The anatomy of a DQG certificate for MgAsH, (8e, 9o)

The model geometry is Cs, with these bond lengths in Å: Mg–As 2.40; As–H 1.55. Angle: H–As–Mg 81°. H is the Coulomb Hamiltonian of 8 electrons in the 9 natural orbitals of a ¹A′ CASSCF/cc-pVDZ solution, with 19 inner orbitals (14 a′, 5 a″) kept full. This finite model is defined by its integrals in double precision, and its lower bounds say nothing about the continuum.

Orbitals (Cs labels; main atomic weights; outer means beyond the valence shells):
1 (a′): mainly s; As 4s 78%, H 1s 12%
2 (a′): σ(As–H); As 4p 53%, H 1s 39%
3 (a″): As 4pπ
4 (a′): σ(Mg–As); Mg 3s 46%, As 4p 46%
5 (a′): σ*(Mg–As); As 4p 48%, Mg 3s 41%
6 (a″): Mg 3pπ
7 (a′): σ*(As–H); H 1s 46%, As 4p 44%
8 (a′): partly outer
9 (a′): outer As d

The determinant Φ with occupations |222200000⟩ lies at −2434.3055 hartree. E is H's lowest singlet eigenvalue, in millihartree (mEh) from there, and −E will be called the correlation energy. Which spin and symmetry blocks of the D, Q and G conditions carry the lower bound, and which squares hold its slack?

Energy bounds are rounded outwards (lower ones down, upper ones up). The gaps and percentages that follow come from the printed numbers, except the channels' shares in Φ and Ψ, which are rounded to add up to 100%.

⟨H⟩ is linear in the one- and two-electron density matrices (the moments), so its minimum under conditions that every state obeys is a lower bound, here certified in interval arithmetic. The minimizing moments are called the optimum. With annihilators a, occupations n = a†a and their total N, ⟨B†B⟩ ≥ 0 for any linear combination B of monomials aa (D), a†a† (Q) or a†a (G). The moments are spin-invariant, and obey the sum rules ⟨X(N − 8)⟩ = ⟨XS_z⟩ = 0 for X = 1 or a†a. So the 8 electrons form 10 singlet and 18 triplet pairs, and the 10 holes 15 and 30. The singlet operators are P(p,q) = (a_p↑a_q↓ + a_q↑a_p↓)/√2, P(p,p) = a_p↑a_p↓ and C(p,q) = (a†_p↑a_q↑ + a†_p↓a_q↓)/√2, and the triplets are represented by R(p,q) = a_p↑a_q↑ and M(p,q) = a†_p↑a_q↓. Each condition thus splits into a singlet and a triplet channel, which are matrices with a row for each operator.

Full CI (2,744 ¹A′ functions) gives a state Ψ with the leading weights |222200000⟩ 0.871, |222020000⟩ 0.062, |221111000⟩ 0.013, |202200200⟩ 0.012, |220202000⟩ 0.0062, |122110001⟩ 0.0027 and occupations 1.986, 1.957, 1.955, 1.833, 0.158, 0.043, 0.037, 0.016, 0.014. Another singlet lies only about 35 mEh higher, so an optimum may resemble a mixture of states more than Ψ. Ψ proves E ≤ −91.7 and is numerically exact, so a lower bound's gap to that is its own slack. DQG gives E ≥ −119.0 in 1.2 s, a gap of 27.3 mEh, or 30% of the correlation energy.

The multipliers found write H − L = Σ w B†B, with L the bound and w ≥ 0 in mEh, up to the sum rules and the spin average. So in Φ the squares add up to −L = 119 mEh. These are the largest, with the leading terms of each normalized B (all such details are uncertified).
block | terms of B that annihilate Φ | its other terms | w | ⟨B†B⟩ in Φ | product
G singlet A′ | 0.41 C(3,6) − 0.40 C(2,8) + 0.35 C(4,5) + … | 0.17 C(5,4) + 0.13 C(6,3) + 0.11 C(4,4) − 0.08 C(8,2) − 0.05 C(9,4) + … | 644 | 0.061 | 39.3
G singlet A′ | 0.63 C(2,7) − 0.41 C(1,2) − 0.35 C(4,8) + … | −0.21 C(2,2) + 0.13 C(4,4) + 0.11 C(7,2) + 0.07 C(3,3) − 0.06 C(8,4) + … | 595 | 0.018 | 10.7
Q singlet A′ | 0.72 P†(1,1) + 0.53 P†(2,2) + 0.24 P†(1,2) + … | 0.12 P†(7,7) + 0.09 P†(5,5) + 0.07 P†(8,8) + 0.05 P†(9,9) + 0.05 P†(6,6) + … | 281 | 0.031 | 8.71
D singlet A′ | 0.76 P(7,7) + 0.44 P(9,9) + 0.35 P(8,8) + … | 0.12 P(2,2) + 0.08 P(1,1) + 0.07 P(4,4) + 0.07 P(3,3) + 0.02 P(1,4) + … | 263 | 0.031 | 8.15
That is 56% of the sum.

In Ψ they add up to the gap, and the bound would be exact if every B annihilated Ψ. These are the largest there.
block | terms of B that annihilate Φ | its other terms | w | ⟨B†B⟩ in Ψ | product
G singlet A′ | 0.41 C(3,6) − 0.40 C(2,8) + 0.35 C(4,5) + … | 0.17 C(5,4) + 0.13 C(6,3) + 0.11 C(4,4) − 0.08 C(8,2) − 0.05 C(9,4) + … | 644 | 0.0031 | 2.00
G singlet A′ | 0.63 C(2,7) − 0.41 C(1,2) − 0.35 C(4,8) + … | −0.21 C(2,2) + 0.13 C(4,4) + 0.11 C(7,2) + 0.07 C(3,3) − 0.06 C(8,4) + … | 595 | 0.0026 | 1.55
G singlet A″ | 0.66 C(3,9) + 0.45 C(4,6) − 0.32 C(1,3) + … | 0.08 C(9,3) + 0.08 C(6,4) − 0.05 C(7,3) + 0.04 C(6,1) − 0.01 C(6,2) + … | 447 | 0.0032 | 1.43
G singlet A′ | 0.45 C(4,5) + 0.36 C(2,8) + 0.34 C(4,9) + … | 0.28 C(4,4) − 0.21 C(2,2) + 0.13 C(5,4) − 0.07 C(5,1) − 0.06 C(1,1) + … | 263 | 0.0046 | 1.21
That is 23% of the sum.

Each channel's share of those two sums, over all its squares before rounding, and the bound without it:
channel | rows | in Φ | in Ψ | E ≥ without it | factor on the gap
D singlet | 45 | 15% | 15% | −127.8 | ×1.32
D triplet | 36 | < 1% | 11% | −122.2 | ×1.12
Q singlet | 45 | 16% | 12% | −127.2 | ×1.30
Q triplet | 36 | < 1% | < 1% | −119.0 | ×1.00
G singlet | 81 | 60% | 40% | −419 | ×12.0
G triplet | 81 | 9% | 22% | −128.1 | ×1.33

Without the G singlet, the optimum violates G, for example on orbitals 3 [As 4pπ], 4 [σ(Mg–As)], 5 [σ*(Mg–As)] and 6 [Mg 3pπ]. Take B₁ = a†₅↓a₄↓, B₂ = a†₄↑a₅↑ and B₃ = a†₃↑a₆↑.
rounded mean of | Ψ | optimum
B₁†B₁ = n₄↓(1−n₅↓) = n₄↓ − n₄↓n₅↓ | 0.911 | 0.677
B₂†B₂ = (1−n₄↑)n₅↑ = n₅↑ − n₄↑n₅↑ | 0.073 | 0.236
B₃†B₃ = (1−n₃↑)n₆↑ = n₆↑ − n₃↑n₆↑ | 0.017 | 0.085
B₁†B₂ = a†₄↓a₅↓a†₄↑a₅↑ = a†₄↑a†₄↓a₅↓a₅↑ | −0.241 | −0.325
B₁†B₃ = a†₄↓a₅↓a†₃↑a₆↑ = −a†₃↑a†₄↓a₆↑a₅↓ | −0.066 | −0.217
B₂†B₃ = a†₅↑a₄↑a†₃↑a₆↑ = −a†₃↑a†₅↑a₆↑a₄↑ | 0.023 | −0.038
For B = B₁ + B₂ + B₃, the last column gives ⟨B†B⟩ = 0.677 + 0.236 + 0.085 − 2×0.325 − 2×0.217 − 2×0.038 = −0.162, against 0.433 in Ψ.

Without the G triplet, the optimum violates G, for example on orbital 7 [σ*(As–H)]. For B = a†₇↑a₇↓, B†B = (1−n₇↑)n₇↓ = n₇↓ − n₇↑n₇↓ has the mean 0.004 in Ψ, but −0.007 in that optimum.

Without the D singlet, the optimum violates D, for example on orbitals 4 [σ(Mg–As)], 5 [σ*(Mg–As)] and 6 [Mg 3pπ]. Take B₁ = a₄↓a₄↑, B₂ = a₅↓a₅↑ and B₃ = a₆↓a₆↑.
rounded mean of | Ψ | optimum
B₁†B₁ = n₄↑n₄↓ | 0.902 | 0.886
B₂†B₂ = n₅↑n₅↓ | 0.067 | 0.076
B₃†B₃ = n₆↑n₆↓ | 0.010 | 0.013
B₁†B₂ = a†₄↑a†₄↓a₅↓a₅↑ | −0.241 | −0.242
B₁†B₃ = a†₄↑a†₄↓a₆↓a₆↑ | −0.044 | −0.101
B₂†B₃ = a†₅↑a†₅↓a₆↓a₆↑ | 0.014 | −0.019
For B = B₁ + 2B₂ + 2B₃, the last column gives ⟨B†B⟩ = 0.886 + 4×0.076 + 4×0.013 − 4×0.242 − 4×0.101 − 8×0.019 = −0.282, against 0.182 in Ψ.

Without the Q singlet, the optimum violates Q, for example on orbitals 2 [σ(As–H)] and 3 [As 4pπ]. Take B₁ = a†₂↑a†₂↓ and B₂ = a†₃↑a†₃↓.
rounded mean of | Ψ | optimum
B₁†B₁ = (1−n₂↑)(1−n₂↓) = 1 − n₂↑ − n₂↓ + n₂↑n₂↓ | 0.015 | 0.020
B₂†B₂ = (1−n₃↑)(1−n₃↓) = 1 − n₃↑ − n₃↓ + n₃↑n₃↓ | 0.011 | −0.008
B₁†B₂ = a₂↓a₂↑a†₃↑a†₃↓ = a†₃↑a†₃↓a₂↓a₂↑ | 0.003 | −0.034
The last column's −0.008 for B₂ is already impossible, and the cross term makes it worse. For B = B₁ + B₂, ⟨B†B⟩ = 0.020 − 0.008 − 2×0.034 = −0.056, against 0.032 in Ψ.

Without the D triplet, the optimum violates D, for example on orbitals 3 [As 4pπ] and 6 [Mg 3pπ]. For B = a₆↑a₃↑, B†B = n₃↑n₆↑ has the mean 0.005 in Ψ, but −0.003 in that optimum.

Dropping a single symmetry block of G gives these lower bounds, and factors on the gap.
symmetry | rows | singlet | triplet
A′ | 53 | −402 (×11.4) | −127.4 (×1.31)
A″ | 28 | −139.6 (×1.75) | −119.6 (×1.02)